Temple's inequality for a well between two plateaus

(a) A particle on the line has H = −d²/dx² + V with V = 20 tanh⁴x − (1/4) tanh²x − tanh x (ħ²/2m = 1). E₀ is its lowest energy. Enclose E₀ from the mean and variance of H in simple states, with a proved bound on the next level.
(b) As in (a), with V = 36 tanh⁴x − (1/4) tanh²x − tanh x.
(c) As in (a), with V = 60 tanh⁴x − (1/4) tanh²x − tanh x.

Bounds are rounded outwards (lower ones down, upper ones up), ρ is rounded down, and energy variances are rounded up. Gaps and percentages come from the rounded numbers as printed.

(a) Put t = tanh x ∈ (−1, 1), so that t′ = 1 − t² and V = 20t⁴ − t²/4 − t, which tends to 83/4 on the left and 75/4 on the right.

Let E₁ be the bottom of the rest of the spectrum. The Rosen–Morse potential V₀ = 130t²/9 − 10t/9 has levels eₙ = 130/9 − (10/3 − n)² − (25/81)/(10/3 − n)² while 10/3 − n > √5/3, and a continuum from 40/3. Since
  V − V₀ + 17/6 = 20t⁴ − 529t²/36 + t/9 + 17/6 = 20(t² − 3/8)² + (11/36)(t + 2/11)² + 17/1584 ≥ 0
min–max gives E₁ ≥ 3944/441 − 17/6 = 5389/882.

If E₁ ≥ ρ, then (H − E₀)(H − ρ) ≥ 0, so a state of mean energy η < ρ and variance σ² gives Temple's bounds η − σ²/(ρ − η) ≤ E₀ ≤ η. Take ρ = 6.

For ψ = φ = sech³x, (H − 3)ψ = (20t⁴ − 49t²/4 − t)φ. Averaging over the normalized φ², (n + 6)⟨tⁿ⁺¹⟩ = n⟨tⁿ⁻¹⟩, so ⟨t⟩ = 0, ⟨t²⟩ = 1/7, ⟨t³⟩ = 0, ⟨t⁴⟩ = 1/21, ⟨t⁵⟩ = 0, ⟨t⁶⟩ = 5/231 and ⟨t⁸⟩ = 5/429. Then
  (ψ, (H − 3)ψ) = ⟨20t⁴ − 49t²/4 − t⟩ = 20/21 − 7/4 = −67/84
  ‖(H − 3)ψ‖² = ⟨400t⁸ − 490t⁶ − 40t⁵ + 2401t⁴/16 + 49t³/2 + t²⟩ = 2000/429 − 350/33 + 343/48 + 1/7 = 64607/48048
so η = 3 − 67/84 = 185/84 and σ² = 64607/48048 − (67/84)² < 0.709. Thus E₀ ≥ 185/84 − 0.709/(6 − 185/84) > 2.015.

So 2.015 ≤ E₀ ≤ 2.203, a gap of 8.0% of the zero-point energy (2.34). Numerically (uncertified) E₀ ≈ 2.1470. On the same scale the lower bound misses it by 5.6%, and the upper by 2.4%. With the numerical E₁ ≈ 7.174 for ρ, this state would give about 2.0598 (uncertified).

(b) Put t = tanh x ∈ (−1, 1), so that t′ = 1 − t² and V = 36t⁴ − t²/4 − t, which tends to 147/4 on the left and 139/4 on the right.

The Rosen–Morse potential V₀ = 20t² − 4t/3 has levels eₙ = 20 − (4 − n)² − (4/9)/(4 − n)² while 4 − n > √6/3, and a continuum from 56/3. Since
  V − V₀ + 10/3 = 36t⁴ − 81t²/4 + t/3 + 10/3 = 36(t² − 3/10)² + (27/20)(t + 10/81)² + 442/6075 ≥ 0
min–max gives E₁ ≥ 887/81 − 10/3 = 617/81.

Take ρ = 15/2.

For ψ = φ = (sech x)^(7/2), (H − 7/2)ψ = (36t⁴ − 16t² − t)φ. Averaging over the normalized φ², (n + 7)⟨tⁿ⁺¹⟩ = n⟨tⁿ⁻¹⟩, so ⟨t⟩ = 0, ⟨t²⟩ = 1/8, ⟨t³⟩ = 0, ⟨t⁴⟩ = 3/80, ⟨t⁵⟩ = 0, ⟨t⁶⟩ = 1/64 and ⟨t⁸⟩ = 1/128. Then
  (ψ, (H − 7/2)ψ) = ⟨36t⁴ − 16t² − t⟩ = 27/20 − 2 = −13/20
  ‖(H − 7/2)ψ‖² = ⟨1296t⁸ − 1152t⁶ − 72t⁵ + 256t⁴ + 32t³ + t²⟩ = 81/8 − 18 + 48/5 + 1/8 = 37/20
so η = 7/2 − 13/20 = 57/20 and σ² = 37/20 − (13/20)² = 571/400. Thus E₀ ≥ 57/20 − (571/400)/(15/2 − 57/20) = 473/186 > 2.54.

So 2.54 ≤ E₀ ≤ 2.85, a gap of 11% of the zero-point energy (2.93). Numerically (uncertified) E₀ ≈ 2.780. On the same scale the lower bound misses it by 8.2%, and the upper by 2.4%. With the numerical E₁ ≈ 9.410 for ρ, this state would give about 2.632 (uncertified).

(c) Put t = tanh x ∈ (−1, 1), so that t′ = 1 − t² and V = 60t⁴ − t²/4 − t, which tends to 243/4 on the left and 235/4 on the right.

The Rosen–Morse potential V₀ = 143t²/4 − 11t/8 has levels eₙ = 143/4 − (11/2 − n)² − (121/256)/(11/2 − n)² while 11/2 − n > √11/4, and a continuum from 275/8. Since
  V − V₀ + 29/5 = 60t⁴ − 36t² + 3t/8 + 29/5 = 60(t² − 3/10)² + (3t/8 + 2/5) ≥ 0
min–max gives E₁ ≥ 80231/5184 − 29/5 = 250819/25920.

Take ρ = 19/2.

For ψ = φ = (sech x)^(9/2), (H − 9/2)ψ = (60t⁴ − 25t² − t)φ. Averaging over the normalized φ², (n + 9)⟨tⁿ⁺¹⟩ = n⟨tⁿ⁻¹⟩, so ⟨t⟩ = 0, ⟨t²⟩ = 1/10, ⟨t³⟩ = 0, ⟨t⁴⟩ = 1/40, ⟨t⁵⟩ = 0, ⟨t⁶⟩ = 1/112 and ⟨t⁸⟩ = 1/256. Then
  (ψ, (H − 9/2)ψ) = ⟨60t⁴ − 25t² − t⟩ = 3/2 − 5/2 = −1
  ‖(H − 9/2)ψ‖² = ⟨3600t⁸ − 3000t⁶ − 120t⁵ + 625t⁴ + 50t³ + t²⟩ = 225/16 − 375/14 + 125/8 + 1/10 = 1681/560
so η = 9/2 − 1 = 7/2 and σ² = 1681/560 − 1² = 1121/560. Thus E₀ ≥ 7/2 − (1121/560)/(19/2 − 7/2) = 10639/3360 > 3.16.

So 3.16 ≤ E₀ ≤ 3.50, a gap of 9.6% of the zero-point energy (3.56). Numerically (uncertified) E₀ ≈ 3.435. On the same scale the lower bound misses it by 7.7%, and the upper by 1.8%. With the numerical E₁ ≈ 11.74 for ρ, this state would give about 3.257 (uncertified).